A quantum Hall bilayer at total filling 1 of the lowest Landau level, with softened Coulomb repulsion

Spin-polarized electrons, half in each of two infinite planes, are confined to the lowest Landau level, at total filling ν = 1, with no tunnelling. Lengths are in magnetic lengths ℓ, and energies in e²/ℓ. The Coulomb law is softened over a length 1. The pair potential is v(r) = 1/√(r² + 1), with transform v̂(k) = 2π exp(−k)/k. Between the layers it is v_o = v(√(r² + d²)), for separations d = 0.5, 1.5 and 3. We bound ε, the least interaction energy per particle less the uniform mean field, in this projected model.

Bounds are rounded outwards: lower ones and their terms down, and upper ones (the trial states' energies) up. Gaps and percentages come from the printed numbers.

A particle has on average aₘ ≥ 0 partners of relative angular momentum m in its own layer, and bₘ ≥ 0 in the other. The guiding centres Rⱼ have three nonnegative structure factors s = ⟨|Σⱼσⱼ exp(ik·Rⱼ)|²⟩/N, averaged over angles. In s₊, σ = 1 and the mean density's peak is removed; in s₋, σ = ±1 by layer; and in sₓ, σ flips the layer. With [f] = ∫s f exp(−x/2) dx, x = k² and Laguerre's Lₘ(x),

aₘ = 1 − 2(−1)ᵐ + ([Lₘ]₊ + [Lₘ]₋)/2, bₘ = 1 + ([Lₘ]₊ − [Lₘ]₋)/2, [Lₘ]ₓ = (−1)ᵐ(2 − bₘ).

The last relation holds because swapping a pair's labels is, by the statistics, swapping its positions. Likewise aₘ = 0 for even m. With U_± = (v̂ ± v̂_o)/(8π), ε = ε₀ + ([U₊]₊ + [U₋]₋)/2, where ε₀ = −½∫(U₊ + U₋) exp(−x/2) dx = −0.32784, rounded down. Since s ≥ 0, any W ≤ U has [W] ≤ [U], and any Y ≥ 0 has [Y] ≥ 0. A certificate is a W whose moment the constraints bound from below. Interval arithmetic proves each inequality for all x > 0.

d = 0.5.
W₊ = 0.005845L₀ − 0.00082L₁ − 0.000285L₂ + 0.00019L₃ − 0.000335L₄ + 0.000005L₅ = 0.0046 + 0.002135x − 0.001675x²/2 + 0.0011x³/6 − 0.00031x⁴/24 − 0.000005x⁵/120 ≤ U₊
W₋ = 0.006625L₀ + 0.00082L₁ − 0.000205L₂ − 0.00019L₃ − 0.000145L₄ + 0.000005L₅ = 0.00691 + 0.000715x − 0.001595x²/2 + 0.00072x³/6 − 0.00012x⁴/24 − 0.000005x⁵/120 ≤ U₋
Y = 0.00103L₀ − 0.00164L₁ + 0.00009L₂ + 0.00038L₃ + 0.00019L₄ − 0.00001L₅ = 0.00004 − 0.00039x + 0.00227x²/2 − 0.00104x³/6 + 0.00014x⁴/24 + 0.00001x⁵/120 ≥ 0

x | 0.2 | 0.5 | 1 | 2 | 3.1 | 4 | 8.9 | 11.8
U₊ | 0.6965 | 0.3347 | 0.1737 | 0.0793 | 0.0442 | 0.0303 | 0.0072 | 0.0039
W₊ | 0.0050 | 0.0055 | 0.0061 | 0.0068 | 0.0074 | 0.0081 | 0.0031 | −0.0456
U₋ | 0.0184 | 0.0140 | 0.0102 | 0.0066 | 0.0046 | 0.0036 | 0.0013 | 0.0008
W₋ | 0.0070 | 0.0071 | 0.0069 | 0.0060 | 0.0046 | 0.0034 | 0.0010 | −0.0050
Y | 6×10⁻⁶ | 0.0001 | 0.0006 | 0.0025 | 0.0051 | 0.0071 | 0.0055 | 0.0008

So [W₊]₊ + [W₋]₋ − [Y]ₓ = 0.01782 − 0.0092ν + 0.00025b₀ + 0.00001b₂ + 0.00001a₅ + 0.00001b₅, and ε ≥ −0.32784 + 0.00431 = −0.32353.

d = 1.5.
W₊ = 0.0255L₀ + 0.00325L₁ = 0.02875 − 0.00325x ≤ U₊
W₋ = 0.0267L₀ + 0.00445L₁ = 0.03115 − 0.00445x ≤ U₋
Y = 0.0013L₀ − 0.0012L₁ = 0.0001 + 0.0012x ≥ 0

x | 0.5 | 1 | 2 | 4 | 7 | 10 | 15
U₊ | 0.2731 | 0.1332 | 0.0568 | 0.0203 | 0.0075 | 0.0036 | 0.0014
W₊ | 0.0271 | 0.0255 | 0.0223 | 0.0158 | 0.0060 | −0.0038 | −0.0200
U₋ | 0.0755 | 0.0508 | 0.0292 | 0.0135 | 0.0059 | 0.0031 | 0.0013
W₋ | 0.0289 | 0.0267 | 0.0223 | 0.0134 | 0 | −0.0134 | −0.0356
Y | 0.0007 | 0.0013 | 0.0025 | 0.0049 | 0.0085 | 0.0121 | 0.0181

So [W₊]₊ + [W₋]₋ − [Y]ₓ = 0.084 − 0.0575ν + 0.0001b₀ + 0.0077a₁, and ε ≥ −0.32784 + 0.01325 = −0.31459.

d = 3.
W₊ = 0.0348L₀ + 0.006L₁ = 0.0408 − 0.006x ≤ U₊
W₋ = 0.0351L₀ + 0.0062L₁ = 0.0413 − 0.0062x ≤ U₋
Y = 0.0003L₀ − 0.0002L₁ = 0.0001 + 0.0002x ≥ 0

x | 0.5 | 1 | 2 | 4 | 7 | 10 | 15
U₊ | 0.2121 | 0.1026 | 0.0450 | 0.0171 | 0.0067 | 0.0034 | 0.0013
W₊ | 0.0378 | 0.0348 | 0.0288 | 0.0168 | −0.0012 | −0.0192 | −0.0492
U₋ | 0.1365 | 0.0814 | 0.0410 | 0.0167 | 0.0067 | 0.0033 | 0.0013
W₋ | 0.0382 | 0.0351 | 0.0289 | 0.0165 | −0.0021 | −0.0207 | −0.0517
Y | 0.0002 | 0.0003 | 0.0005 | 0.0009 | 0.0015 | 0.0021 | 0.0031

So [W₊]₊ + [W₋]₋ − [Y]ₓ = 0.1144 − 0.0816ν + 0.0122a₁, and ε ≥ −0.32784 + 0.01640 = −0.31144.

Upper bounds come from Hartree–Fock states. In a coherent one every electron is in the layers' even superposition, and in a staggered one each layer has its own shifted copy of the pattern.

State | d = 0.5 | d = 1.5 | d = 3
coherent uniform occupation | −0.3181 | −0.2775 | −0.2367
staggered stripes | −0.2988 (period 15.1) | −0.2707 (period 5) | −0.2663 (period 4.4)
staggered triangular Wigner crystal | −0.2748 | −0.2739 | −0.2736
staggered square Wigner crystal | −0.2770 | −0.2747 | −0.2738

Optimized lower bounds follow, first from the pair constraints up to a given m, and last with one group of them left out.

Constraints | d = 0.5 | d = 1.5 | d = 3 | Time
s ≥ 0 alone | −0.3279 | −0.3279 | −0.3279 | –
m ≤ 1 | −0.3243 | −0.3144 | −0.3112 | 0.06 s
m ≤ 3 | −0.3243 | −0.3144 | −0.3112 | 0.08 s
m ≤ 5 | −0.3235 | −0.3130 | −0.3111 | 0.1 s
m ≤ 7 | −0.3233 | −0.3125 | −0.3093 | 0.2 s
m ≤ 11 | −0.3233 | −0.3125 | −0.3092 | 0.3 s
m ≤ 15 | −0.3233 | −0.3125 | −0.3092 | 0.4 s
m ≤ 19 | −0.3232 | −0.3124 | −0.3092 | 0.5 s
m ≤ 19 without the statistics' zeros | −0.3235 | −0.3133 | −0.3108 | –
m ≤ 18 without aₘ ≥ 0 | −0.3233 | −0.3124 | −0.3093 | –
m ≤ 19 without bₘ ≥ 0 | −0.3233 | −0.3125 | −0.3092 | –
m ≤ 19 without sₓ ≥ 0 | −0.3239 | −0.3125 | −0.3092 | –

With gaps relative to the best trial energy:
At d = 0.5, −0.3232 ≤ ε ≤ −0.3181 (1.6%).
At d = 1.5, −0.3124 ≤ ε ≤ −0.2775 (13%).
At d = 3, −0.3092 ≤ ε ≤ −0.2738 (13%), so the coherent uniform state (Halperin's 111) isn't the ground state.

The first amplitudes at the relaxations' optima are uncertified, and 0 means under 0.0005.

m | 0 | 1 | 2 | 3 | 4 | 5 | 6 | 7
pseudopotential Vₘ in a layer | 0.546 | 0.386 | 0.310 | 0.264 | 0.234 | 0.212 | 0.196 | 0.182
d = 0.5, Vₘ across | 0.520 | 0.377 | 0.305 | 0.262 | 0.232 | 0.211 | 0.195 | 0.181
d = 0.5, aₘ | 0 | 0.64 | 0 | 2.50 | 0 | 4.07 | 0 | 0.97
d = 0.5, bₘ | 0.02 | 3.17 | 0.55 | 0.89 | 0 | 0 | 1.24 | 0.76
d = 1.5, Vₘ across | 0.404 | 0.324 | 0.276 | 0.243 | 0.219 | 0.201 | 0.187 | 0.175
d = 1.5, aₘ | 0 | 0.17 | 0 | 4.65 | 0 | 1.50 | 0 | 0
d = 1.5, bₘ | 0.30 | 2.62 | 1.10 | 0 | 0.16 | 0.01 | 2.14 | 1.04
d = 3, Vₘ across | 0.274 | 0.243 | 0.220 | 0.203 | 0.188 | 0.177 | 0.167 | 0.158
d = 3, aₘ | 0 | 0.17 | 0 | 4.64 | 0 | 1.57 | 0 | 0
d = 3, bₘ | 0.38 | 2.41 | 1.24 | 0 | 0 | 0.27 | 2.00 | 1.53